Casimir bounds for a Heisenberg magnet on a graph of eleven sites and 14 bonds

Site i has spin sᵢ and spin vector Sᵢ (ħ = 1). Enclose the lowest eigenvalue E₀ of
  (a) H = 2S₁·S₂ + 2S₁·S₃ + S₂·S₄ + 2S₂·S₅ + S₃·S₅ + 2S₃·S₆ + S₄·S₇ + S₄·S₈ + S₅·S₈ + S₅·S₉ + S₆·S₉ + 2S₈·S₁₀ + S₉·S₁₀ + S₉·S₁₁, with spin 1/2 on sites 1, 3, 5, 7, 8, 10 and 11; 5/2 on sites 2, 4, 6 and 9
  (b) H = 2S₁·S₂ + 2S₁·S₃ + S₂·S₄ + 2S₂·S₅ + S₃·S₅ + S₃·S₆ + 2S₄·S₇ + 2S₄·S₈ + 2S₅·S₈ + S₅·S₉ + 2S₆·S₉ + S₈·S₁₀ + S₉·S₁₀ + S₉·S₁₁, with all spins 3/2
  (c) H = S₁·S₂ + S₁·S₃ + S₂·S₄ + S₂·S₅ + S₃·S₅ + S₃·S₆ + S₄·S₇ + S₄·S₈ + S₅·S₈ + S₅·S₉ + S₆·S₉ + S₈·S₁₀ + S₉·S₁₀ + S₉·S₁₁, with all spins 3/2

Bounds are rounded outwards (lower ones down, upper ones up). Percentages come from the rounded numbers as printed.

(a) Giving each term its own lowest eigenvalue, E₀ ≥ −165/4. Larger blocks can do better, and the addition of angular momenta solves some of them.

If the spins of two groups of sites add up to p ≥ q, the scalar product of their spin vectors is at least −q(p + 1). Allowing stars (a site with some of its neighbours), write H as the sum of the left sides in
  S₄·S₇ ≥ −(1/2)·(7/2) = −7/4
  S₈·S₁₀ ≥ −(1/2)·(3/2) = −3/4
  S₂·(S₁ + S₅) ≥ −1·(7/2) = −7/2
  S₂·(S₁ + S₄ + S₅) ≥ −(5/2)·(9/2) = −45/4
  S₃·(S₁ + S₆) ≥ −(1/2)·4 = −2
  S₃·(S₁ + S₅ + S₆) ≥ −(1/2)·(9/2) = −9/4
  S₈·(S₄ + S₅ + S₁₀) ≥ −9/4
  S₉·(S₅ + S₆ + S₁₀ + S₁₁) ≥ −(5/2)·5 = −25/2
The shared terms add up: 1 + 1 = 2 for S₈·S₁₀, S₁·S₂, S₂·S₅, S₁·S₃, S₃·S₆. So E₀ ≥ −145/4 = −36.25. Allowing bipartite blocks (two groups with every bond between them) gains nothing.

For an upper bound, take the state with
  S₁ + S₄ + S₅ (spin 7/2) and S₂ + S₇ + S₈ (spin 7/2) coupled to spin 0, with scalar product −63/4
  S₆ + S₁₀ + S₁₁ (spin 7/2) and S₃ + S₉ (spin 3) coupled to spin 1/2 up, with scalar product −27/2 and ⟨S₃ᶻ⟩ = −1/6, ⟨S₆ᶻ⟩ = 15/14, ⟨S₉ᶻ⟩ = −5/6, ⟨S₁₀ᶻ⟩ = ⟨S₁₁ᶻ⟩ = 3/14
In a group of sites at its largest spin p, Sᵢ acts as sᵢ/p times the group's spin, and an inner bond gives sᵢsⱼ. The moments follow from a rule: if spins p and q are coupled to total spin S with Sᶻ = S, the first has the mean z component [S(S+1) + p(p+1) − q(q+1)]/(2S + 2). A bond between separate factors of the state gives ⟨Sᵢᶻ⟩⟨Sⱼᶻ⟩. This gives ⟨H⟩ = 2·(−45/28) − 225/28 + 2·(−45/28) + 2·(−45/28) − 45/28 − 45/28 − 9/28 − 225/28 − 45/28 − 45/28 = −909/28 ≤ −32.4642.

Hence −36.25 ≤ E₀ ≤ −32.4642, a gap of 12% of the trial energy's depth below the spectrum's mean (at 0).

(b) Term by term, E₀ ≥ −315/4.

Allowing stars, write H as the sum of the left sides in
  S₁·S₃ ≥ −(3/2)·(5/2) = −15/4
  S₄·S₇ ≥ −15/4
  S₁·(S₂ + S₃) ≥ −(3/2)·4 = −6
  S₂·(S₁ + S₅) ≥ −6
  S₄·(S₂ + S₇ + S₈) ≥ −(3/2)·(11/2) = −33/4
  S₅·(S₂ + S₃ + S₈ + S₉) ≥ −(3/2)·7 = −21/2
  S₆·(S₃ + S₉) ≥ −6
  S₈·(S₄ + S₅ + S₁₀) ≥ −33/4
  S₉·(S₆ + S₁₀ + S₁₁) ≥ −33/4
Here 1 + 1 = 2 for S₁·S₃, S₄·S₇, S₁·S₂, S₂·S₅, S₄·S₈, S₅·S₈, S₆·S₉. So E₀ ≥ −243/4 = −60.75. Allowing bipartite blocks gains nothing.

For an upper bound, take the state with
  S₁ and S₂ + S₃ (spin 3) coupled to spin 3/2 down, with scalar product −6 and ⟨S₁ᶻ⟩ = 9/10, ⟨S₂ᶻ⟩ = ⟨S₃ᶻ⟩ = −6/5
  S₆ + S₁₀ + S₁₁ (spin 9/2) and S₉ coupled to spin 3 up, with scalar product −33/4 and ⟨S₆ᶻ⟩ = ⟨S₁₀ᶻ⟩ = ⟨S₁₁ᶻ⟩ = 11/8, ⟨S₉ᶻ⟩ = −9/8
  S₇ + S₈ (spin 3) and S₄ coupled to spin 3/2 down, with scalar product −6 and ⟨S₄ᶻ⟩ = 9/10, ⟨S₇ᶻ⟩ = ⟨S₈ᶻ⟩ = −6/5
  S₅ᶻ = 3/2
This gives ⟨H⟩ = 2·(−3) + 2·(−3) + (−6/5)·(9/10) + 2·(−6/5)·(3/2) + (−6/5)·(3/2) + (−6/5)·(11/8) + 2·(−3) + 2·(−3) + 2·(3/2)·(−6/5) + (3/2)·(−9/8) + 2·(−11/4) + (−6/5)·(11/8) − 11/4 − 11/4 = −50.0675.

Hence −60.75 ≤ E₀ ≤ −50.0675, a gap of 21% of the trial energy's depth below the spectrum's mean (at 0).

(c) Term by term, E₀ ≥ −105/2.

Allowing stars, write H as the sum of the left sides in
  S₄·S₇ ≥ −15/4
  S₂·(S₁ + S₄ + S₅) ≥ −33/4
  S₃·(S₁ + S₅ + S₆) ≥ −33/4
  S₈·(S₄ + S₅ + S₁₀) ≥ −33/4
  S₉·(S₅ + S₆ + S₁₀ + S₁₁) ≥ −21/2
So E₀ ≥ −39. Allowing bipartite blocks gains nothing.

For an upper bound, take the state with
  S₆ + S₁₀ + S₁₁ (spin 9/2) and S₉ coupled to spin 3 up, with scalar product −33/4 and ⟨S₆ᶻ⟩ = ⟨S₁₀ᶻ⟩ = ⟨S₁₁ᶻ⟩ = 11/8, ⟨S₉ᶻ⟩ = −9/8
  S₁ᶻ = S₄ᶻ = S₅ᶻ = 3/2, S₂ᶻ = S₃ᶻ = S₇ᶻ = S₈ᶻ = −3/2
This gives ⟨H⟩ = (3/2)·(−3/2) + (3/2)·(−3/2) + (−3/2)·(3/2) + (−3/2)·(3/2) + (−3/2)·(3/2) + (−3/2)·(11/8) + (3/2)·(−3/2) + (3/2)·(−3/2) + (3/2)·(−3/2) + (3/2)·(−9/8) − 11/4 + (−3/2)·(11/8) − 11/4 − 11/4 = −513/16 = −32.0625.

Hence −39 ≤ E₀ ≤ −32.0625, a gap of 22% of the trial energy's depth below the spectrum's mean (at 0).